Weighted clusters for the spin-1/2 Heisenberg model on the rhombus-decorated square lattice

Spins 1/2 sit on the infinite square lattice with every bond replaced by two paths of two bonds. Its 2D cell has five sites (A, B1 to B4), and B1(0,1) is B1 shifted by (0,1) cells. Each cell's eight bonds are equivalent, with J = 1: A–B1, A–B1(0,1), A–B2, A–B2(1,0), A–B3, A–B3(−1,0), A–B4, A–B4(0,1).
H = Σ J Sᵢ·Sⱼ counts each bond once, with ħ = 1. Bound the ground-state energy per site, e.

Bounds are rounded outwards (lower ones down, upper ones up), and a tiny safety margin can shift even round values. Gaps and percentages come from the printed numbers.

Let c be the mean of ⟨S·S⟩ over the bonds. Then e = 1.6 c. Adding angular momenta shows 8c ≥ −5/2 on an eight-arm star. Multiplying by 0.2 gives e ≥ −0.5000.

Any state bounds e from above. These repeat a unit along the given cell vectors, perhaps with commuting or disjoint gates on top, so that interval arithmetic can evaluate them on the infinite lattice.
optimized unit | repeated by | e ≤
five unentangled spins | (1,0) (0,1) | −0.4 + 10⁻⁶
five spins with 8 commuting gates exp(−iθSᶻSᶻ), one a bond, in local axes | (1,0) (0,1) | −0.4878
one 15-site cluster | (1,1) (1,−2) | −0.4629
one 15-site cluster joined by three 4-site gates | (1,1) (1,−2) | −0.4917

For Anderson's cluster bound, spread one cell's total coupling, 8 for c, over the matching terms in a cluster, to make an operator W. Averaged over its symmetry copies, ⟨W⟩ = 5e in the ground state, so e ≥ λ/5 for its lowest eigenvalue λ. The weights can be tuned, and other terms added with weights that cancel over equivalent places, since neither changes that average. These are six of 50 clusters tried with tuned weights, each the best trade-off of bound and simplicity in its size range, except IV, picked as a weaker contrast:
I, A with four of its eight neighbours: A, B2, B2(1,0), B3, B3(−1,0)
II, A with seven of its eight neighbours: A, B1, B2, B2(1,0), B1(0,1), B3, B3(−1,0), B4
III, A with its eight neighbours: A, B1, B2, B3, B4, B1(0,1), B2(1,0), B3(−1,0), B4(0,1)
IV, an octagon with four of its 20 neighbours: A, B1, A(0,−1), B2(0,−1), A(−1,−1), B1(−1,0), A(−1,0), B2, B4, B3(−1,0), B4(−1,0), B3(−1,−1)
V, A with its eight neighbours and four further sites: A, B1, B2, B3, B4, B1(0,1), B2(1,0), B3(−1,0), B4(0,1), A(1,0), A(−1,0), A(0,1), A(0,−1)
VI, a square with its twelve neighbours: A, B1, A(0,−1), B4, B1(0,1), B1(0,−1), B4(0,1), B4(0,−1), B2, B3, B2(1,0), B2(0,−1), B3(−1,0), B3(0,−1), B2(1,−1), B3(−1,−1)

The table has certified lower bounds on e, with the number of free weights in brackets. The gap is from a row's best bound to the best trial state's energy, relative to that energy's magnitude, 0.4917.
cluster | sites | bonds | equal weights | tuned weights | added pair terms | added four-site terms | gap | seconds
I | 5 | 4 | −0.6001 | none free | none free | none free | 22% | <0.1
II | 8 | 7 | −0.5143 | −0.5143 (4) | −0.5143 (12) | −0.5143 (87) | 4.6% | 0.2
III | 9 | 8 | −0.5001 | none free | none free | none free | 1.7% | <0.1
IV | 12 | 16 | −0.5825 | none free | none free | none free | 18% | <0.1
V | 13 | 16 | −0.6131 | −0.5001 (1) | none free | none free | 1.7% | 0.5
VI | 16 | 16 | −0.4982 | −0.4979 (2) | −0.4945 (8) | not run | 0.57% | 8
On VI, tuned weights close 4.6% of the gap from −0.4982 and added pair terms 52%. The 9 sites of III beat the 12 of IV by 0.0824.

Number the sites of III from 1 to 9. Equal weights put 1 for c on 1–2, 1–3, 1–4, 1–5, 1–6, 1–7, 1–8, 1–9. For total Sᶻ = 3/2, 5/2, 7/2, 9/2, W's lowest levels are −2.5000, −2.5000, −2.5000, 2.0000, and no other sector goes below the least of them. Interval Cholesky factorization proves W ≥ −2.5001, so e ≥ −0.5001.

The best lower bound is the table's entry for VI with added pair terms, whose certificate isn't printed. So −0.4945 ≤ e ≤ −0.4917, which is 0.0917 to 0.0945 below the unentangled state's −0.4. Quantum Monte Carlo on 980 sites at temperature 1/40 gives an uncertified −0.4922 ± 0.0001, 82% of the way from the lower bound to the upper.